A particle in a convex quadrilateral

The vertices are A(0, 0), B(7, 2), C(4, 7) and D(2, 7). Bound the lowest eigenvalue λ of the continuum −∇² with hard walls.

Bounds are rounded outwards (lower ones down, upper ones up), and mean energies are rounded up. Gaps and errors come from the printed bounds.

Each side has a linear function d that vanishes on it, and a point's distance from it is d/|∇d|.

side | function | length | value at (7/2, 7/2) | length/distance
AB | d₁ = 7y − 2x | √53 | 35/2 | 106/35
BC | d₂ = 41 − 5x − 3y | √34 | 13 | 34/13
CD | d₃ = 7 − y | 2 | 7/2 | 4/7
DA | d₄ = 7x − 2y | √53 | 35/2 | 106/35

The area is S = 27.5, the perimeter P = 22.391, and the last column adds up to Q = 9.2440. As 31d₁ + 45d₂ + 41d₄ = 1845, the inradius is R ≤ 1845/(31√53 + 45√34 + 41√53) ≤ 2.346. With j = 2.4048255… the first zero of J₀, the classical inequalities for convex regions give:

name | inequality | bound
Hersch | λ ≥ (π/2R)² | 0.4483
Makai | λ ≥ (πP/4S)² | 0.4089
Faber–Krahn | λ ≥ πj²/S | 0.6606
Pólya–Szegő | λ ≤ j²Q/2S | 0.9720
Pólya | λ ≤ (πP/2S)² | 1.636

Next, |∇ψ|² = (∂yψ)² + (∂xψ)². The longest chords in these directions are (45/7)×(0, 1) (between D and (2, 4/7)) and (45/7)×(1, 0) (between B and (4/7, 2)). On a chord t×v, the squared derivative along v costs at least π²/t², so λ ≥ π²(49/2025 + 49/2025) ≥ 0.4776.

Barta's bound is the infimum of −∇²φ/φ for a positive φ. With φ = d₁ d₂^0.9 d₃^0.2 d₄^0.9 that ratio is

3.06/d₂² + 0.16/d₃² + 4.77/d₄² + 19.8/(d₁d₂) + 2.8/(d₁d₃) + 50.4/(d₁d₄) − 1.08/(d₂d₃) + 46.98/(d₂d₄) − 0.72/(d₃d₄).

Exact Bernstein coefficients on 14 triangles show it to be at least 0.513. At (3.5, 3.5), where d = (17.5, 13, 3.5, 17.5), it is 0.5151. This bound is below Faber–Krahn's.

Crouzeix–Raviart elements prove λ₂ ≥ 1.72, so Temple's bound is mean − variance/(1.72 − mean). The trial states are d₁d₂d₃d₄ times a polynomial. The mean energy and variance below belong to the polynomial that is best for Temple, and Rayleigh's upper bound has its own.

degree | terms | mean | variance | Temple | Rayleigh | gap/Rayleigh | time
0 | 1 | 0.9164 | 0.4756 | 0.3245 | 0.9164 | 65% | 4 ms
1 | 3 | 0.8095 | 0.0887 | 0.7120 | 0.8075 | 12% | 5 ms
2 | 6 | 0.81161 | 0.02563 | 0.7833 | 0.7947 | 1.4% | 7 ms
4 | 15 | 0.8501 | 0.0516 | 0.7907 | 0.7933 | 0.33% | 10 ms
6 | 28 | 0.8444 | 0.04633 | 0.7914 | 0.7931 | 0.21% | 20 ms
8 | 45 | 0.8345 | 0.0379 | 0.7916 | 0.793012 | 0.18% | 30 ms

Lehmann–Goerisch with 486 quintic finite-element functions gives 0.7929820 ≤ λ ≤ 0.7929822. Measured from the latter, Temple's error at degree 8 is about 46 times Rayleigh's. At C, with 121.0°, ψ grows as r^1.49, but these polynomials as r².